Deep tunnelling of CCl₃ in 3,3,3-trichloropropene

The CCl₃ group of 3,3,3-trichloropropene (SMILES C=CC(Cl)(Cl)Cl) turns about its C–C bond. In cm⁻¹, on 2π-periodic functions,

H = −1.26 d²/dφ² + V, V = 1065(1 − cos 3φ)/2 − 24(1 − cos 6φ)/2.

V was fitted to MP2/def2-TZVP energies along a relaxed scan, and F = 1.26 comes from the reduced moment of inertia; the rounded numbers define H.

The ground state, of energy E₀, has period 2π/3. The lowest level whose state gains a phase exp(2πi/3) over that angle lies higher by δ. Bound δ without subtracting two energies. All claims are about this model, not about experiment.

Bounds on E₀, δ and the integrals M and R are rounded outwards (lower ones down, upper ones up), but the tabulated q± and ψ± to the nearest. Ratios, percentages and bounds on δ come from the printed numbers.

Put θ = 3φ, let ψ be the ground state, and write M = ∫ψ² dθ and R = ∫ψ⁻² dθ over one period. Write the other state as fψ, with f(θ + 2π) = exp(2πi/3)f(θ). Then δ = min 11.34∫ψ²|f′|²/∫ψ²|f|². Over any period f changes by √3|f|, so by Cauchy–Schwarz 3|f|² ≤ R∫ψ²|f′|², and δ ≥ 34.02/(MR). Since 4·24 < 1065, V rises all the way from θ = 0 to π, and ψ falls. Now try f = 1 + (exp(2πi/3) − 1)t, with t(θ) = R⁻¹∫₀^θ ψ⁻². It has |f|² = 1 − 3t(1 − t), and ψ²t ≤ θ/R up to π, so ∫ψ²|f|² ≥ M − 3π²/R and δ ≤ 34.02/(MR − 3π²).

A rough E₀ is enough. With c = cos θ, exp(4.5c) has local energy 278.865 − 481.47c + 253.635c² ≥ 50.3, which is Barta's lower bound. The state cos^18(θ/2) has ⟨c⟩ = 18/19 and energy 11.34·18²/140 + 1065/38 − 24·37/(19·20) ≈ 26.24 + 28.03 − 2.34. So 50.3 ≤ E₀ ≤ 52.

Start at the barrier top with ψ = 1, ψ′ = 0, and follow ψ″ = qψ, q = (V − E₀)/11.34, into the well. By Sturm's comparison a larger q makes ψ larger. On 6 steps of 30°, use q₊ = (max V − 50.3)/11.34 or q₋ = (min V − 52)/11.34, with values of ψ± at each step's end:

θ | V | q₋ | q₊ | ψ₋ | ψ₊
180° to 150° | 1065.0 to 987.7 | 82.51 | 89.48 | 58.1 | 70.8
150° to 120° | 987.7 to 780.8 | 64.26 | 82.66 | 4120 | 8440
120° to 90° | 780.8 to 508.5 | 40.26 | 64.41 | 129000 | 601000
90° to 60° | 508.5 to 248.3 | 17.31 | 40.41 | 1440000 | 1.90×10⁷
60° to 30° | 248.3 to 65.3 | 1.176 | 17.46 | 5000000 | 2.13×10⁸
30° to 0° | 65.3 to 0.0 | −4.586 | 1.326 | held | 7.49×10⁸

The first entries are cosh(9.083π/6) and cosh(9.459π/6). ψ₋ is held constant from the step on which it would turn down, since the true ψ keeps rising. Integrating exactly, M ≤ 2∫ψ₊² ≤ 2.64×10¹⁷ and R ≤ 2∫ψ₋⁻² ≤ 0.2202, which already proves δ ≥ 5.85×10⁻¹⁶ cm⁻¹. The table refines the steps, and its starred rows use 51.896 ≤ E₀ ≤ 51.899, from 15 plane waves and a Schur complement.

steps | M | R | δ | upper/lower | time
6 | [3.80×10¹³, 2.64×10¹⁷] | [0.2114, 0.2202] | [5.85×10⁻¹⁶, 4.24×10⁻¹²] | 7200 | 1 ms
20 | [1.13×10¹⁵, 1.65×10¹⁶] | [0.2114, 0.2125] | [9.70×10⁻¹⁵, 1.43×10⁻¹³] | 15 | 2 ms
100 | [3.25×10¹⁵, 5.92×10¹⁵] | [0.21155, 0.21185] | [2.71×10⁻¹⁴, 4.95×10⁻¹⁴] | 1.83 | 8 ms
500 | [4.01×10¹⁵, 4.82×10¹⁵] | [0.21159, 0.21179] | [3.33×10⁻¹⁴, 4.01×10⁻¹⁴] | 1.20 | 40 ms
2500 | [4.18×10¹⁵, 4.62×10¹⁵] | [0.21159, 0.21179] | [3.47×10⁻¹⁴, 3.85×10⁻¹⁴] | 1.11 | 200 ms
2500* | [4.200×10¹⁵, 4.289×10¹⁵] | [0.2117654, 0.2117699] | [3.745×10⁻¹⁴, 3.825×10⁻¹⁴] | 1.021 | 200 ms
20000* | [4.238×10¹⁵, 4.251×10¹⁵] | [0.21176723, 0.21176806] | [3.779×10⁻¹⁴, 3.791×10⁻¹⁴] | 1.0032 | 1.6 s

At 2500 steps the rough E₀ accounts for 80% of ln(upper/lower). In the end E₀ is known to 0.003 cm⁻¹ and δ to 1.2×10⁻¹⁶, or 0.32% of itself; subtraction would need both levels to 18 digits (uncertified, it gives 3.7849×10⁻¹⁴). Half a tunnelling period of the CCl₃ group in 3,3,3-trichloropropene is about 440 s. Mathieu's deep-well formula 68.04·√(2/π)·s^(3/4)·exp(−4√s), with s = 1065/11.34 ≈ 93.9153 and the term −24(1 − cos 6φ)/2 ignored, gives 2.39×10⁻¹⁴, or 0.632 times the lower bound.

Gaps and ratios use the printed bounds unless stated. Intermediate decimals and uncertified values are each rounded from full precision. The final bounds are the row with 20000 steps, and the worked staircase is the first row.